Closed-form bounds for a C₂₄H₁₆ hydrocarbon with five hexagons in the Hubbard model

The molecule is C₂₄H₁₆, with the SMILES C=C1C=CC=C2C1=CC1=C(C3=CC=CC=C3)C=CC3=C1C2=CC=C3. Its 24 carbons, numbered in that order, have one π orbital each, and the 28 bonds are 1–2–…–16, 17–18–…–24, 2–7, 6–21, 9–20, 10–17, 11–16 and 19–24. The Hamiltonian is H = −t Σ hᵢⱼ + U Σ nᵢ↑nᵢ↓, where hᵢⱼ = Σσ (c†ᵢσ cⱼσ + h.c.) hops along a bond. Here t = 1 and U = 2, so energies are in units of t.

We bracket E₀, the lowest energy of this finite lattice model with 24 π electrons, from the bond graph and its spectrum. Working figures are rounded, while bounds come from interval arithmetic.

Bounds are rounded outwards (lower ones down, upper ones up), and working figures to the nearest. Gaps and percentages come from the printed bounds.

The graph is bipartite, with the 12 atoms 1, 3, 5, 7, 9, 11, 13, 15, 17, 19, 21 and 23 on one sublattice and 12 on the other, so by Lieb's theorem the ground state has spin 0. Its adjacency matrix A has no zero eigenvalues, and the eigenvalues are ±x, where y = x² solves y¹² − 28y¹¹ + 337y¹⁰ − … + 36 = 0. So x = 2.5661, 2.2242, 2.0735, 1.7542, 1.5484, 1.3542, 1.2134, 1 (twice), 0.8599, 0.7875 and 0.1677. Dropping the repulsion gives E₀ ≥ −2Σx ≥ −33.099.

At half filling the repulsion equals Σ(nᵢ − 1)². Give each atom all of its repulsion and half of each hop. Its d neighbours act as one orbital with hopping √d/2, so that star's lowest energy is 0.5 − √(0.25 + d). With one of degree 1, 14 of degree 2 and nine of degree 3, E₀ ≥ −0.6181 − 14×1.0000 − 9×1.3028 = −26.3433.

Langer and Mattis's bound splits H − 12 by spin, into two copies of Tσ + 0.5Σsᵢ(nᵢσ − ½), where Tσ is one spin's hopping and sᵢ = 2nᵢ,−σ − 1 = ±1 is conserved. With s the diagonal matrix of those signs, each is at least −½tr√(A² + 0.25 − 0.5(As + sA)). Changing sign on one sublattice reverses only the last term, so by concavity it can be dropped:
E₀ ≥ 12 − tr√(A² + 0.25) ≈ 12 − 2(2.6144 + 2.2797 + 2.1329 + 1.8241 + 1.6271 + 1.4436 + 1.3124 + 2×1.1180 + 0.9947 + 0.9328 + 0.5274) = −23.8502, and the certified bound is E₀ ≥ −23.851.

For upper bounds, let the two spins fill the negative levels of −A with opposite staggered potentials ±Δ. At Δ = 0.2, with ω = √(x² + Δ²), each eigenvalue ±x contributes −x²/ω to the hopping energy and Δ/ω to the total staggered moment.

x | eigenvalues | ω | x²/ω | Δ/ω
2.5661 | 2 | 2.5739 | 2.5583 | 0.0777
2.2242 | 2 | 2.2332 | 2.2152 | 0.0896
2.0735 | 2 | 2.0831 | 2.0639 | 0.0960
1.7542 | 2 | 1.7656 | 1.7429 | 0.1133
1.5484 | 2 | 1.5613 | 1.5356 | 0.1281
1.3542 | 2 | 1.3689 | 1.3397 | 0.1461
1.2134 | 2 | 1.2298 | 1.1972 | 0.1626
1.0000 | 4 | 1.0198 | 0.9806 | 0.1961
0.8599 | 2 | 0.8829 | 0.8375 | 0.2265
0.7875 | 2 | 0.8125 | 0.7633 | 0.2462
0.1677 | 2 | 0.2610 | 0.1078 | 0.7663

The hopping energy is −32.6452, and the moment per atom is m = 0.20372. Each atom's double occupancy is (1 − mᵢ²)/4, and uneven moments only lower the total, so this spin-density wave's repulsion is at most 12(1 − m²) ≈ 11.5020, and E₀ ≤ −21.143. A self-consistent unrestricted determinant reaches −21.247, with |n↑ − n↓| = 0.68 (1), 0.36 (8), 0.33 (3), 0.29 (5, 18), 0.25 (24), 0.24 (4, 10, 22), 0.23 (2), 0.20 (6), 0.19 (7), 0.18 (17), 0.16 (23), 0.15 (9), 0.14 (21), 0.12 (19), 0.11 (12, 14, 16, 20) and 0.08 (11, 13, 15) on the atoms in brackets.

The free determinant Φ can also be mixed with Σ(nᵢ↑ − ½)(nᵢ↓ − ½)Φ. Φ's bond orders pᵢⱼ = (sign A)ᵢⱼ run from 0.402 on 10–11 to 0.743 on 1–2. Before rounding, they have Σp⁴ = 4.042 over all pairs and Σp³ = 6.211 over bonds. By Wick's theorem the new state has norm² v = (24 + 2×4.042)/16 = 2.005, and lies (33.098 + 2×6.211)/(4v) = 5.676 above Φ. This two-state mixture has about −21.098 + 2.838 − √(2.838² + 4v), and gives E₀ ≤ −22.269.

With the two-state mixture, −23.851 ≤ E₀ ≤ −22.269, a gap of 7.1% of that state's binding energy from separate atoms. Redoing the closed-form constructions at other U, with Δ retuned (to 0, the free determinant, for U ≤ 1), gives:

U | E₀ ≥ | ≤ spin-density wave | ≤ two-state mixture | gap to the best of these
0.5 | −30.315 | −30.098 | −30.185 | 0.43%
1 | −27.892 | −27.098 | −27.431 | 1.7%
4 | −18.095 | −12.833 | −12.596 | 41%
8 | −11.751 | −6.834 | 6.061 | 72%
16 | −6.626 | −3.478 | 42.906 | 91%